The vertical singlet–triplet gap of cis-nitrous acid, by partitioning

cis-Nitrous acid, HONO, is a chain H–O–N–O′ with dihedral angle τ (0° is cis), with z pointing from O to N and H in the yz plane on the +y side. It has O–H = 0.99 Å, O–N = 1.37 Å, O′–N = 1.18 Å, ∠HON = 106°, ∠O′NO = 114° and τ = 0°. Ĥ is the Coulomb Hamiltonian of 18 electrons (6 more are frozen) in 11 orbitals: 4a′² 5a′² 6a′² 7a′² 8a′² 1a″² 9a′² 2a″² 10a′² of Hartree–Fock (RHF) in cc-pVDZ, and the lowest 2 of the 4 virtual combinations closest to the STO-3G space. Its rounded integrals define a finite-basis problem, not the continuum one. Energies are in mEh, with totals counted from E(RHF) = −204.660 Eh. The Fock levels are 4a′ −1616 (43% on O′), 5a′ −1412 (56% on O), 6a′ −963 (36% on N), 7a′ −774 (51% on O′), 8a′ −743 (36% on O′), 1a″ −690 (38% on N), 9a′ −604 (51% on O), 2a″ −526 (63% on O), 10a′ −466 (52% on O′), 3a″ 151 (58% on N) and 11a′ 451 (39% on N). Percentages are uncertified weights of orbitals on atoms and, below, of vectors in excitations i → a of the RHF determinant (only the largest are listed). The active orbitals are then relaxed to minimize the mean energy of the two states below (CASSCF), and keep their names.

Bound G = E(triplet) − E(singlet) between the lowest states of each spin in these orbitals (labels in Cs), from growing sets of perturbatively selected configurations. Bounds are rounded outwards. Widths are taken from the printed bounds; other table entries, intermediate steps and diagnostics use unrounded values.

As an exception, the bounds on G come from the printed bounds on the two energies. The Ritz bound U is rounded up.

Each set starts from the heaviest configuration in its spin's lowest state, as found by an untimed diagonalization. The kept configurations give a Ritz bound U, with residual r. Replacing Ĥ's block among the others by anything smaller gives a lower bound, as a small Schur complement. Two choices are a flat floor q, and a scaled diagonal U + κ(D − U), with D each configuration's mean energy. The best q and κ are found from that whole block, and proved by Cholesky factorizations. For small r, the scaled bound is usually about U − e₂/κ, where e₂ = Σr²/(D − U) is the second-order correction.

The singlet (642 ¹A′ states) starts from RHF's occupations. Its largest second-order terms are 16.3 (1a″² → 3a″²), 13.0 (2a″ 10a′ → 3a″ 11a′) and 11.6 (8a′ 1a″ → 3a″ 11a′). With a residual norm of 371.87 and q = 194, the flat bound is 100.22 − √(93.78² + 371.87²) ≈ −283.3.
kept | ms | U | ‖r‖ | q | flat bound | e₂ | κ | scaled bound | state that limits κ
1 | 200 | 6.5 | 372 | 194 | −283.3 | 107 | 0.31 | −209.9 | 55% 2a″ → 3a″
5 | 180 | −24.3 | 326 | 223 | −292.8 | 71.0 | 0.42 | −178.3 | 51% 10a′² → 3a″²
18 | 160 | −59.1 | 253 | 293 | −210.3 | 33.6 | 0.50 | −126.6 | 43% 9a′² → 3a″²
53 | 170 | −82.3 | 147 | 510 | −121.3 | 9.47 | 0.54 | −100.8 | 50% 9a′² → 3a″²
131 | 270 | −90.0 | 73.6 | 588 | −99.4 | 1.96 | 0.65 | −93.3 | 17% 9a′² 10a′ → 3a″² 11a′
289 | 640 | −91.94 | 26.6 | 957 | −92.69 | 0.235 | 0.69 | −92.31 | 22% 7a′ 9a′² → 3a″² 11a′
With 131 kept, the scaled bound is 1.1 under the uncertified −92.186, and the flat one 7.2. Plain U − e₂ is no bound: with 53 kept it gives −91.77, above that −92.186.

The triplet (744 ³A″ states) starts from 10a′ → 3a″. Its largest second-order terms are 9.35 (8a′ 2a″ → 3a″²), 5.93 (8a′ 10a′ → 3a″ 11a′) and 5.57 (8a′ 1a″ 10a′ → 3a″² 11a′). With a residual norm of 321.08 and q = 164, the flat bound is 129.92 − √(34.08² + 321.08²) ≈ −193.0.
kept | ms | U | ‖r‖ | q | flat bound | e₂ | κ | scaled bound | state that limits κ
1 | 280 | 95.9 | 321 | 164 | −193.0 | 85.7 | 0.20 | −115.7 | 65% 9a′ → 3a″
7 | 260 | 77.0 | 295 | 195 | −190.1 | 60.2 | 0.34 | −67.6 | 74% 9a′ → 3a″
18 | 310 | 57.8 | 261 | 212 | −219.2 | 38.1 | 0.41 | −31.3 | 80% 9a′ → 3a″
61 | 330 | 34.4 | 185 | 228 | −196.0 | 15.8 | 0.49 | 0.4 | 78% 9a′ → 3a″
149 | 350 | 21.4 | 89.2 | 528 | 1.8 | 3.46 | 0.57 | 14.6 | 34% 2a″² → 3a″ 11a′
335 | 660 | 18.5 | 44.2 | 927 | 16.0 | 0.683 | 0.71 | 17.4 | 11% 9a′ 2a″² → 3a″ 11a′²
With 149 kept, the scaled bound is 3.1 under the uncertified 17.719, and the flat one 16. Plain U − e₂ is no bound: with 18 kept it gives 19.7, above that 17.719. Ignoring the signs outside the kept 149, as Gershgorin's discs do, would cut κ from 0.57 to −0.69.

Factorizations show that no other symmetry of either spin in this space falls below its bound. Row by row, with the better lower bound, G lies in [−122.2, 305.8], [−43.3, 255.3], [27.8, 184.4], [82.7, 135.2], [104.6, 114.7] and [109.34, 110.81]. The last is [2.975, 3.016] eV, with a width of 1.3% of the uncertified |G| = 109.9 mEh. In this space the singlet is lower, as row 3 is the first to show.

Varying O–N, with new orbitals and about 45% kept:
O–N | singlet | energy | triplet | energy | G
1.20 Å | ¹A′, 93% RHF's occupations | [−52.66, −52.49] | ³A″, 94% 10a′ → 3a″ | [68.28, 68.77] | [120.77, 121.43]
1.37 Å | ¹A′, 91% RHF's occupations | [−92.31, −91.94] | ³A″, 92% 10a′ → 3a″ | [17.4, 18.5] | [109.34, 110.81]
1.60 Å | ¹A′, 87% RHF's occupations | [−86.74, −86.34] | ³A″, 85% 10a′ → 3a″ | [8.09, 8.83] | [94.43, 95.57]
1.80 Å | ¹A′, 81% RHF's occupations | [−74.17, −73.78] | ³A″, 78% 10a′ → 3a″ | [−6.7, −3.7] | [67.08, 70.47]
2.20 Å | ¹A′, 64% RHF's occupations | [−54.60, −54.34] | ³A″, 69% 10a′ → 3a″ | [−61.9, −31.8] | [−7.56, 22.80]

So G falls at each step from 1.20 Å to 2.20 Å.